Sum-rule bounds on the frontier π polarizability of phenoxazine

Phenoxazine, C₁₂H₉NO, has the SMILES c1ccc2c(c1)Nc1ccccc1O2, whose order numbers its heavy atoms. It is held planar, with these (y, z) in Å and their images under y → −y: C1 (−3.64, −0.56), C2 (−3.61, 0.83), C3 (−2.37, 1.49), C4 (−1.19, 0.76), C5 (−1.21, −0.64), C6 (−2.45, −1.30), N7 (0, −1.33), O14 (0, 1.47). Hydrogens lie on the outer bisectors, with C–H = 1.09 Å and N–H = 1.01 Å. Ĥ is the Coulomb Hamiltonian of 8 of its 16 valence π electrons (88 electrons in all are frozen) in 9 orbitals: π₅² π₆² π₇² π₈² of Hartree–Fock (RHF) in 6-31G, and the lowest 5 of the 6 virtual π combinations closest to the STO-3G space. Its rounded integrals define a finite-basis problem, not the continuum one. Energies are in Eh, with totals counted from E(RHF) = −588.742 Eh. The Fock levels are π₅ −0.350, π₆ −0.347 (16% each on C11 and C2), π₇ −0.318 (16% each on C12 and C3), π₈ −0.259 (23% on N7), π₉ 0.205 (17% each on C5 and C8), π₁₀ 0.218 (16% each on C12 and C3), π₁₁ 0.233, π₁₂ 0.264 (15% each on C11 and C2) and π₁₃ 0.439. Percentages are uncertified weights of orbitals on atoms and, below, of vectors in excitations i → a of the RHF determinant (only the largest are listed).

ψ is the lowest of 2676 ¹A₁ states (in C₂v). An excited state n, at ω above it, has strength s = |⟨n|Y|ψ⟩|², where Y sums the electrons' coordinates. Bound α_yy = 2Σs/ω, and likewise α_zz, in atomic units, from the sums m_k = Σsωᵏ, which are expectation values in ψ, and a sharp floor under ω. Bounds are rounded outwards. Widths are taken from the printed bounds; other table entries, intermediate steps and diagnostics use unrounded values.

Y takes ψ into 2616 excited ¹B₂ states, as 29% π₇ → π₉, 25% π₈ → π₁₀ and 11% π₈ → π₉. The lowest (55% π₈ → π₁₀) has ω ≥ Δ = 0.281. Both ψ and Δ come from an untimed diagonalization, and are then verified. The sums are m₀ = 12.7228, m₁ = 4.97986, m₂ = 2.08315 and m₃ = 0.984056. Putting every ω at Δ gives Unsöld's α_yy ≤ 2m₀/Δ = 25.446/0.281 ≈ 90.6. The mean is a₁ = m₁/m₀ = 0.39141, so by convexity α_yy ≥ 25.446/0.39141 ≈ 65.0. With the variance b₁² = m₂/m₀ − a₁² ≈ 0.01053, the worst case is a 2×2 matrix with elements a₁, b₁ and a* that has one level at Δ. That needs a* = 0.281 + 0.01053/(0.39141 − 0.281) ≈ 0.3764, so α_yy ≤ 25.446/(0.39141 − 0.01053/0.3764) ≈ 70.1. From m₃ the true element is a₂ ≈ 0.8677, and 25.446/(0.39141 − 0.01053/0.8677) > 67.08 is a lower bound again. In general the sums through m_2k fix k Lanczos steps, and α_yy = 2m₀/(a₁ − b₁²/(a₂ − b₂²/…)). As the derivatives of 1/ω alternate in sign, this is too low when cut off after a_k (Gauss), and too high when closed by the a* that puts a pole at Δ (Radau):
k | a_k | b_k | a* | α_yy ≥ | ≤ | width/middle
1 | 0.3914 | 0.1026 | 0.3764 | 65.0 | 70.1 | 7.5%
2 | 0.8677 | 0.3081 | 0.4741 | 67.08 | 67.74 | 0.98%
3 | 0.9027 | 0.4595 | 0.7737 | 67.38 | 67.55 | 0.25%
4 | 1.247 | 0.5106 | 0.8319 | 67.468 | 67.507 | 0.058%
5 | 1.474 | 0.6380 | 0.9149 | 67.485 | 67.497 | 0.018%

The 5 steps take 37 ms. At k = 2, Gauss puts the rounded strengths 12.20 at 0.370 and 0.52 at 0.889, and Radau 2.49 at 0.281, 9.99 at 0.403 and 0.24 at 1.049. The uncertified spectrum's main lines are 0.646 at 0.289 (86% π₈ → π₉), 8.68 at 0.365 (52% π₇ → π₉) and 1.03 at 0.473 (46% π₅ → π₁₂). Radau's pole at Δ gives 26% of its bound, but the real level only 4.4% of α_yy. The upper side has 38% of the unrounded slack. The oscillator strengths sum to 2m₁ = 9.96, against 8 active electrons, and Kirkwood's continuum formula 4m₀²/8 = 80.93 is no lower bound here: it exceeds the upper one.

Z takes ψ into 2675 excited ¹A₁ states, as 24% π₈ → π₁₂, 18% π₆ → π₁₀ and 17% π₅ → π₉. The lowest (48% π₈ → π₁₁) has ω ≥ Δ = 0.294. Here m₀ = 9.344, so α_zz ≤ 18.69/0.294 ≈ 63.6, and then:
k | a_k | b_k | a* | α_zz ≥ | ≤ | width/middle
1 | 0.4397 | 0.06672 | 0.3246 | 42.5 | 43.9 | 3.2%
2 | 0.9112 | 0.2393 | 0.3916 | 42.979 | 43.072 | 0.22%
3 | 0.8896 | 0.4427 | 0.6876 | 43.015 | 43.036 | 0.049%

By each table's last row, the difference α_yy − α_zz lies in [24.449, 24.482], and its sign is settled at k = 1. At a frequency ν < 0.281, 2/ω becomes 1/(ω − ν) + 1/(ω + ν). At k = 5, the ν² coefficient of α_yy lies in [506.6, 508.6], and α_yy(ν) in:
ν | k = 1 | k = 2 | k = 5
0.084 | [68.1, 75.0] | [70.6, 71.8] | [71.273, 71.304]
0.17 | [80.1, 98.2] | [84.7, 88.7] | [86.56, 86.85]
0.25 | [109, 240] | [122, 167] | [132.7, 142.4]